Grand potential of free fermions on the hyperkagome lattice with two types of bond at T = 1

The infinite hyperkagome lattice has sites A to F in each cell (r₁,r₂,r₃). With a bare letter meaning cell 0, the bonds of type 1 are the translates of A–B(1,0,0), A–C, A–D, A–F(0,0,−1), B–C, B–E, B–F(−1,0,−1), C–D and C–E; those of type 2 are the translates of D–E(0,−1,0), D–F and E–F(0,1,0). Spinless fermions hop with the one-particle matrix h, whose elements are −1 on type 1 and −2 on type 2, with site energies 0 on A, B, C and 2 on D, E, F measured from the chemical potential. With Boltzmann's constant 1, bound W = 1/2 − T ln 2 − Ω, where Ω is the grand potential per site.

Bounds are rounded outwards (lower ones down, upper ones up), and the gaps between them come from the printed numbers.

Over h's eigenvalues ε, Ω = ⟨ε⟩/2 − T⟨ln 2cosh(ε/2T)⟩. So W is the mean of g(x) = ln cosh((1/2)√x) over the spectrum of x = h². As a sum of T ln(1 + x/ν²) over Matsubara frequencies ν, g has derivatives of alternating sign. The absolute entries of h map the site weights (1, 1, 1, 2, 2, 2) to (6, 6, 6, 14, 14, 14), at most 7 times as much, so x ≤ 49.

Summing the squares in a row of hᵏ gives the diagonal of h²ᵏ.
At A, B and C, h²: 4×1² = 4; h⁴: 4² + 4×2² + 8×1² = 40; h⁶: 2×15² + 2×5² + 18×2² + 4×1² = 576; h⁸: 40² + 4×34² + 2×33² + 2×17² + 2×15² + 2×7² + 2×3² + 28×2² + 6×1² = 9664.
At D, E and F, h²: 3×2² + 2×1² = 14; h⁴: 14² + 2×4² + 4×2² + 6×1² = 250; h⁶: 46² + 2×32² + 2×15² + 18×2² + 4×1² = 4690; h⁸: 250² + 2×96² + 4×34² + 2×33² + 2×27² + 2×15² + 16×4² + 20×2² + 8×1² = 89986.

For k = 0, 1, …, the moments mₖ = ⟨xᵏ⟩ begin 1, 9, 145, 2633, 49825, 962049, 18803377, 370590201. The means of (49 − x)xᵏ begin 40, 296, 4472, 79192, 1479376, 28337024.

A Gauss, Radau or Lobatto rule replaces the spectrum by a few weighted nodes with the same moments up to order K, fixing none, one or both ends of x's range as nodes. The others are the roots of a polynomial that is orthogonal under the weight which vanishes at those ends. The rule integrates a Hermite interpolant of g, whose remainder has one sign, so rules with a node at 0 give lower bounds and the others upper bounds.
K = 1: Lobatto gives (40/49) g(0) + (9/49) g(49), so W ≥ 0.515.
   Gauss gives g(9), so W ≤ 0.856.
K = 2: Radau gives (64/145) g(0) + (81/145) g(145/9), so W ≥ 0.743.
   Radau gives (25/26) g(37/5) + (1/26) g(49) ≈ 0.703 + 0.108, so W ≤ 0.811.
K = 3: Lobatto gives 0.4165 g(0) + 0.5781 g(559/37) + 0.005436 g(49) ≈ 0 + 0.7345 + 0.0153, so W ≥ 0.749.
   Gauss, from the roots of 4x² − 83x + 167, gives 0.5847 g((83 − √4217)/8) + 0.4153 g((83 + √4217)/8) ≈ 0.1515 + 0.6107, so W ≤ 0.763.
K = 4: Radau, from the roots of 167x² − 4165x + 18246, gives 0.2727 g(0) + 0.368734 g(5.66970) + 0.35855 g(19.270) ≈ 0 + 0.21602 + 0.54287, so W ≥ 0.7588.
   Radau, from the roots of 713x² − 14406x + 26891, gives 0.5699 g(2.081) + 0.42952 g(18.124) + 0.0006022 g(49) ≈ 0.13693 + 0.62260 + 0.00169, so W ≤ 0.7613.
K = 5: Lobatto, from the roots of 53782x² − 1308573x + 5381197, gives 0.2595 g(0) + 0.371061 g(5.24134) + 0.369358 g(19.0897) + 8.573×10⁻⁵ g(49) ≈ 0 + 0.20337 + 0.55552 + 0.00024, so W ≥ 0.75913.
   Gauss, from the roots of 622x³ − 19054x² + 141439x − 147847, gives 0.4578 g(1.246) + 0.2248994 g(9.681053) + 0.317272 g(19.7065) ≈ 0.067882 + 0.203792 + 0.488024, so W ≤ 0.75970.
K = 6: Radau, from the roots of 295694x³ − 10584206x² + 105299663x − 237021143, gives 0.1918 g(0) + 0.3490135 g(3.173430) + 0.1745274 g(12.64402) + 0.284612 g(19.9770) ≈ 0 + 0.123270 + 0.194237 + 0.442009, so W ≥ 0.75951.
   Radau, from the roots of 2850974x³ − 85163294x² + 604412375x − 595753631, gives 0.4452498 g(1.171452) + 0.228088 g(9.10185) + 0.326650 g(19.5984) + 1.184×10⁻⁵ g(49) ≈ 0.062245 + 0.196864 + 0.500505 + 0.000033, so W ≤ 0.75965.

Gaps are relative to the last row's midpoint, W ≈ 0.760, and K = 9 is skipped.
K | W ≥ | W ≤ | gap/W
6 | 0.75951 | 0.75965 | 0.018%
7 | 0.759528 | 0.759560 | 0.0042%
8 | 0.7595463 | 0.7595557 | 0.0012%
10 | 0.75954806 | 0.75954847 | 5.4×10⁻⁵%
These rules and 14 exact moments took 0.9 s. The high-temperature series begins 9/8 − 145/192 + 2633/2880 − 169405/129024 ≈ −0.02895, with growing terms from the second on. At K = 8, knowing only x ≤ 98 gives W ≤ 0.7595575, and having no ceiling W ≤ 0.7595597, which multiply the gap by 1.2 and 1.4.

Now reverse the hopping's sign on the B–F(−1,0,−1) and D–E(0,−1,0) bonds.
At A and B, h²: 4×1² = 4; h⁴: 4² + 3² + 4×2² + 7×1² = 48; h⁶: 19² + 15² + 2×14² + 2×10² + 9² + 5² + 4² + 14×2² + 4×1² = 1360.
At C, h²: 4×1² = 4; h⁴: 4² + 4×2² + 8×1² = 40; h⁶: 2×15² + 4×10² + 2×5² + 14×2² + 4×1² = 960.
At D and E, h²: 3×2² + 2×1² = 14; h⁴: 14² + 2×12² + 4×2² + 6×1² = 506; h⁶: 2×80² + 78² + 2×15² + 2×14² + 2×10² + 4² + 14×2² + 4×1² = 20002.
At F, h²: 3×2² + 2×1² = 14; h⁴: 14² + 2×12² + 2×3² + 4×2² + 4×1² = 522; h⁶: 82² + 2×80² + 2×19² + 4×10² + 2×4² + 14×2² + 4×1² = 20738.
The moments become 1, 9, 835/3, 10737, 428161, 51535547/3, …, first differing at m₂. With the same K for both models, it takes K = 2 to prove that this raises Ω, by W ≤ 0.701 against the old bound, W ≥ 0.743.